Effective mass along ∇x from the ground state's density, in a rectangular lattice with plane group p2mm

In the infinite continuum, H = −∇² + (∇²√ρ)/√ρ has ground state √ρ, where

ρ = 1 + 0.5 C₁ − 0.35 C₂
C₁ = cos y
C₂ = cos x cos 2y

The coordinates are the phases of the reciprocal basis vectors, in which ∇² = ∂x² + 0.5∂y². For small k along ∇x the lowest band is φ|k|². Bound φ = m/m*, which is also a mean-field condensate's superfluid fraction at this density.

Bounds are rounded outwards (lower ones down, upper ones up). Percentages come from the printed numbers.

For periodic u, the state √ρ exp(iκ(x + u)) has energy κ²J, where J = ⟨ρ|∇(x + u)|²⟩ is a mean over the cell. The best u is exact to order κ², so φ = min J. Term by term, 0.15 ≤ ρ ≤ 1.85, so φ ≥ 0.15. By Cauchy–Schwarz, any conserved current also gives a lower bound. A uniform one gives φ ≥ 1/⟨1/ρ⟩ ≥ 0.79, and straight streamlines (Leggett) the mean of each line's harmonic mean, φ ≥ 0.96. At fixed x, ρ averages to 1, so no u(x) improves on φ ≤ 1.

Any u has a residual r = ∇·ρ∇(x + u), and correcting it would lower J by exactly ⟨r (−∇·ρ∇)⁻¹ r⟩. Replacing ρ there by its extremes puts the minimum between J − R/0.15 and J − R/1.85, where R = ⟨r (−∇²)⁻¹ r⟩. These five waves are needed, with −∇²f = tf:

wave | t | mean square
f₁ = sin x cos 2y | 3 | 1/4
f₂ = sin x cos y | 1.5 | 1/4
f₃ = sin 2x | 4 | 1/2
f₄ = sin x cos 3y | 5.5 | 1/4
f₅ = sin 2x cos 4y | 12 | 1/4

∇x·∇C₁ = 0 and ∇x·∇C₂ = −f₁. So u = 0 has r = 0.35 f₁ and R = 0.35²×(1/4)/3 ≈ 0.01021, giving 0.931 ≤ φ ≤ 0.995, which gains nothing from below. Next vary u in f₁.

−∇·(C₁∇f₁) = f₂ + 2 f₄
−∇·(C₂∇f₁) = (1/2) f₃ + (3/2) f₅

With coefficient c₁, J = 1 − 0.175 c₁ + 0.75 c₁². Near its minimum, u = 0.12 f₁ has J ≈ 0.98980 and
r = −0.01 f₁ − 0.06 f₂ + 0.021 f₃ − 0.12 f₄ + 0.063 f₅.
Then R ≈ 0.00140 (its largest parts being 47% from f₄, 43% from f₂ and 5.9% from f₅), so 0.9804 ≤ φ ≤ 0.9891. The best u has the symmetry of ∇x·∇ρ, and all such waves up to a cutoff give:

symmetrized waves in u | J ≤ | φ ≥ | φ ≤ | width/(1 − φ) | time
3 with t ≤ 3 | 0.9892 | 0.9834 | 0.9887 | 44% | 0.8 ms
7 with t ≤ 6 | 0.9883 | 0.9870 | 0.9882 | 10% | 0.8 ms
16 with t ≤ 16 | 0.98805 | 0.98775 | 0.98802 | 2.2% | 0.8 ms
36 with t ≤ 33.5 | 0.9879775 | 0.9879680 | 0.9879767 | 0.072% | 1 ms
80 with t ≤ 73.5 | 0.98797486 | 0.98797456 | 0.98797483 | 0.0022% | 1 ms

So 1.01217153 ≤ m*/m ≤ 1.01217182. Second order in ρ − 1 gives 1 − 0.01021, which is provably too high, by about 15% of 1 − φ. Along ∇y, φ lies in [0.8300, 0.8301], so that direction is heavier.

Changing the modulation gives:

ρ | second order | certified φ
1 + 0.25 C₁ − 0.175 C₂ | 0.9974 | [0.9973, 0.9974]
1 − 0.35 C₂ | 0.9898 | [0.9896, 0.9897]
1 + 0.5 C₁ | 1 | 1